Local energies of the spin-(3/2, ½, 3/2) Heisenberg trimerized chain with rhombic anisotropy

Each cell n ∈ ℤ has spins aₙ, bₙ and cₙ of lengths 3/2, ½ and 3/2 (ħ = 1), and

H = Σₙ [aₙ·bₙ + bₙ·cₙ + 0.5 cₙ·aₙ₊₁ − 0.1 [(aˣₙ)² − (aʸₙ)² + (cˣₙ)² − (cʸₙ)²]].

Bound the ground-state energy per cell, e, by Barta's inequality with Jastrow functions.

Bounds are rounded outwards (lower ones down, upper ones and ⟨H⟩ up). Gaps come from the printed bounds.

Turning a₁, c₁, b₂, a₃, c₃, b₄, … by π about z leaves no positive off-diagonal element. The ground state is then nonnegative, so for any ψ > 0, e is an average of the local energy Hψ/ψ per cell over configurations, and at least its minimum. For spins of length s and z component m, put ψ = φ Π √binomial(2s, s + m). A step from m to m ± 1 then contributes s ∓ m in place of a square root. A pattern lists the sites in the order a₁, b₁, c₁, a₂, … and repeats. Single and double arrows are m = ±½ and ±3/2.

For φ = 1 the local energy is 2.025 on ⇑↑⇑, −0.275 on ⇑↑↑, −2.775 on ⇑↑↓, −5.475 on ⇑↑⇓, −4.775 on ⇑↓↓ and −8.475 on ⇑↓⇑⇓↑⇓, and a search of all patterns finds nothing lower than −8.475.

For φ = Πₙ u^((aᶻₙ)² + (cᶻₙ)²), lowering aᶻₙ and raising bᶻₙ multiplies φ by u^(−2aᶻₙ + 1); lowering bᶻₙ and raising cᶻₙ, by u^(2cᶻₙ + 1); lowering cᶻₙ and raising aᶻₙ₊₁, by u^(−2cᶻₙ + 2aᶻₙ₊₁ + 2); lowering aᶻₙ twice, by u^(−4aᶻₙ + 4); lowering cᶻₙ twice, by u^(−4cᶻₙ + 4) (with the values before the move).

pattern | local energy | at u = 7/5
⇑↑⇑ | 2.625 − 0.6u⁻² | 2.3189
⇑↑↑ | 0.625 − 0.3u⁻² − 0.6u² | −0.7041
⇑↑↓ | −0.875 − 1.8u⁻² − 0.1u² | −1.9894
⇑↑⇓ | −1.125 − 2.25u⁻⁴ − 2.1u⁻² | −2.7821
↑↓↑ | −2.375 − 1.2u² | −4.7270
⇑↓⇑⇓↑⇓ | −2.625 − 2.25u⁻⁴ − 3.6u⁻² | −5.04743
↑↓↑↓↑↓ | −3.625 − 0.2u² − 0.25u⁴ | −4.9774

Each piece of the local energy depends on at most two consecutive spins, so a configuration is a path through overlapping words, and the lowest is a cycle. The table shows a few, including the lowest from a search of them all, the pattern ⇑↓⇑⇓↑⇓, so e ≥ −5.0475.

For φ = Πₙ u^((aᶻₙ)² + (cᶻₙ)²) v^(2 (aᶻₙbᶻₙ + bᶻₙcᶻₙ)) w^(2 cᶻₙaᶻₙ₊₁), lowering aᶻₙ and raising bᶻₙ multiplies φ by u^(−2aᶻₙ + 1) v^(2aᶻₙ + 2cᶻₙ − 1) w^(−2cᶻₙ₋₁); lowering bᶻₙ and raising cᶻₙ, by u^(2cᶻₙ + 1) v^(−2aᶻₙ − 2cᶻₙ − 1) w^(2aᶻₙ₊₁); lowering cᶻₙ and raising aᶻₙ₊₁, by u^(−2cᶻₙ + 2aᶻₙ₊₁ + 2) v^(−2bᶻₙ + 2bᶻₙ₊₁) w^(2cᶻₙ − 2aᶻₙ₊₁ − 2); lowering aᶻₙ twice, by u^(−4aᶻₙ + 4) v^(−4bᶻₙ) w^(−4cᶻₙ₋₁); lowering cᶻₙ twice, by u^(−4cᶻₙ + 4) v^(−4bᶻₙ) w^(−4aᶻₙ₊₁).

pattern | local energy | at u = 23/22, v = 9/11, w = 6/7
⇑↑⇑ | 2.625 − 0.6u⁻²v⁻²w⁻⁶ | 0.5571
⇑↑↑ | 0.625 − 0.3u⁻²v⁻²w⁻² − 0.5u²v⁻⁵w³ − 0.1u²v⁻²w⁻⁶ | −1.2834
⇑↑↓ | 0.125 − 0.3u⁻²v⁻²w² − 1.5u⁻²w² − v⁻³w³ − 0.1u²v²w⁶ | −2.3633
⇑↑⇓ | −1.125 − 2.25u⁻⁴w⁴ − 0.3(u⁻²v⁻²w⁶ + u⁻²v²w⁶) − 1.5u⁻²v⁻¹w³ | −3.4334
⇑↓⇑↓↓↓ | −0.875 − 1.5(u⁻²w² + u⁻²v⁵w) − 0.3u⁻²v²w² − 0.5u²v⁻³w⁻³ − 0.1u²v⁻²w⁶ | −4.0988
⇑↓⇑⇓↑⇓ | −2.625 − 2.25u⁻⁴v²w⁴ − 0.6u⁻²v²w⁶ − 3u⁻²v⁵w³ | −4.0851
⇑↓⇓↑↑↑⇓↓↑ | −1/24 − 1.2u⁻²v⁻²w² − 0.5u⁻²v⁻¹w⁻¹ − 0.1u⁻²v²w⁻² − (1/3)(v⁻³w⁻³ + u²v⁻³w⁻³) − (1/15)u²v⁻²w⁶ − (1/30)u²v²w⁻⁶ | −4.1097

With words of four spins, the search finds no cycle below the pattern ⇑↓⇓↑↑↑⇓↓↑, so e ≥ −4.1097.

A matrix-product state of bond dimension 32 gives e ≤ −3.615. Each row below optimizes one factor for every product of z components of its type and of even degree. Distances count places in the order above. The factors printed above were simplified, so a row of the same type can do better. A gap is the distance to −3.615 as a fraction of |e| ≈ 3.615.

products | factors | e ≥ | gap | some lowest patterns | ⟨H⟩ in ψ | time
one site | 2 | −5.009 | 39% | ⇑↓⇑⇓↑⇓, ↑↓↑↓↑↓ | −2.465 | 0.01 s
pairs, distance ≤ 1 | 5 | −4.095 | 13% | ⇑↓⇑↓↓↓, ⇑↓⇑⇓↑⇓, ⇑↑⇓⇓↑⇑↓↓↓ | −3.517 | 0.03 s
pairs, distance ≤ 2 | 8 | −4.022 | 11% | ⇑↑↓⇓↓↑, ⇑↓⇑⇓↑⇓, ⇑↓↓↑↑⇓ | −3.510 | 0.07 s
pairs, distance ≤ 3 | 11 | −3.912 | 8.2% | ⇑↓⇑↓↓↓, ⇑↓⇑⇓↑⇓, ⇑↓↓↑↑⇓ | −3.550 | 0.7 s
degree ≤ 4, distance ≤ 1 | 10 | −3.993 | 10% | ↑↓↑, ↓↑↓, ⇑↓⇑↓↓↓ | −3.497 | 0.1 s
degree ≤ 4, distance ≤ 2 | 24 | −3.860 | 6.8% | ⇑↓⇑⇓↑⇓, ⇑↓↓⇓↑↑, ↑↑⇓↓↓⇑ | −3.552 | 2 s

So local energies and that state give −3.860 ≤ e ≤ −3.615. The lower bound comes from the optimized factors of the row “degree ≤ 4, distance ≤ 2”, by a separate certificate that is not printed. For comparison, locally translation-invariant density matrices on five spins give e ≥ −3.674 (0.5 s), a gap of 0.059, which is 4.2 times narrower than the 0.245 of local energies. Altogether, with those density matrices, −3.674 ≤ e ≤ −3.615.